Bazley's bounds for two particles on a sphere, with Rydberg-dressed repulsion

Two spin-½ fermions on the surface of a sphere in ℝ³ have H = −½(∇₁² + ∇₂²) + V, with V = 10/(1 + r⁶) along the chord r, for unit radius. E is the lowest level of symmetry ¹D°, whose states are functions of r times (x₁y₂ − x₂y₁)(z₁ − z₂) + (x₁z₂ − x₂z₁)(y₁ − y₂).

Bounds are rounded outwards (lower ones down, upper ones up). Gaps come from the printed numbers.

Write the state as f(r) times the free state with orbital momenta 1 and 2. On f, H = 4 + K + V, and means ⟨…⟩ have the weight r⁵(4 − r²) on [0, 2]. Here Krᵏ = ¼k(k + 8) rᵏ − k(k + 4) rᵏ⁻², so Kr² = −12 + 5r². ⟨Krᵏ⟩ = 0 gives ⟨r²⟩ = 12/5, ⟨r⁴⟩ = 32/5, ⟨r⁶⟩ = 128/7, ⟨r⁸⟩ = 384/7 and ⟨r¹⁰⟩ = 512/3.

K has eigenfunctions f₀ = 1 and f₁ = 1 − (5/12)r², at 0 and 5, and ⟨f₁²⟩ = ⟨1 − (5/6)r² + (25/144)r⁴⟩ = 1 − 2 + 10/9 = 1/9. If P projects on the first n, Schwarz's inequality gives Bazley's V ≥ P(PV⁻¹P)⁻¹P. K plus this smaller operator is an n × n matrix with all other levels untouched, so its levels are lower bounds. V⁻¹ = (1 + r⁶)/10 needs
⟨f₀|1 + r⁶|f₀⟩ = ⟨1 + r⁶⟩ = 1 + 128/7 = 135/7
⟨f₀|1 + r⁶|f₁⟩ = ⟨1 − (5/12)r² + r⁶ − (5/12)r⁸⟩ = 1 − 1 + 128/7 − 160/7 = −32/7
⟨f₁|1 + r⁶|f₁⟩ = ⟨1 − (5/6)r² + (25/144)r⁴ + r⁶ − (5/6)r⁸ + (25/144)r¹⁰⟩ = 437/189.
Normalized, V⁻¹ ≈ [[1.929, −1.371], [−1.371, 2.081]], which is inverted before rounding.
n = 1 gives the level 10/(135/7) ≈ 0.519 < 5, so E − 4 ≥ 0.518.
For n = 2, inverting and adding K gives [[0.976, 0.643], [0.643, 5.904]], with lowest eigenvalue 3.44 − √(2.464² + 0.643²) ≈ 0.893 < 12, so E − 4 ≥ 0.893.

Rayleigh–Ritz in the same functions gives upper bounds. Here are the bounds on E − 4, with gaps relative to V's shift of this level, about 0.992.
n | lower | upper | gap
1 | 0.518 | 1.287 | 78%
2 | 0.893 | 1.005 | 11%
4 | 0.9898 | 0.9926 | 0.28%
8 | 0.992154 | 0.992191 | 0.0037%
16 | 0.9921893312 | 0.9921893389 | 7.8×10⁻⁷%
Altogether 4.9921893312 ≤ E ≤ 4.9921893389.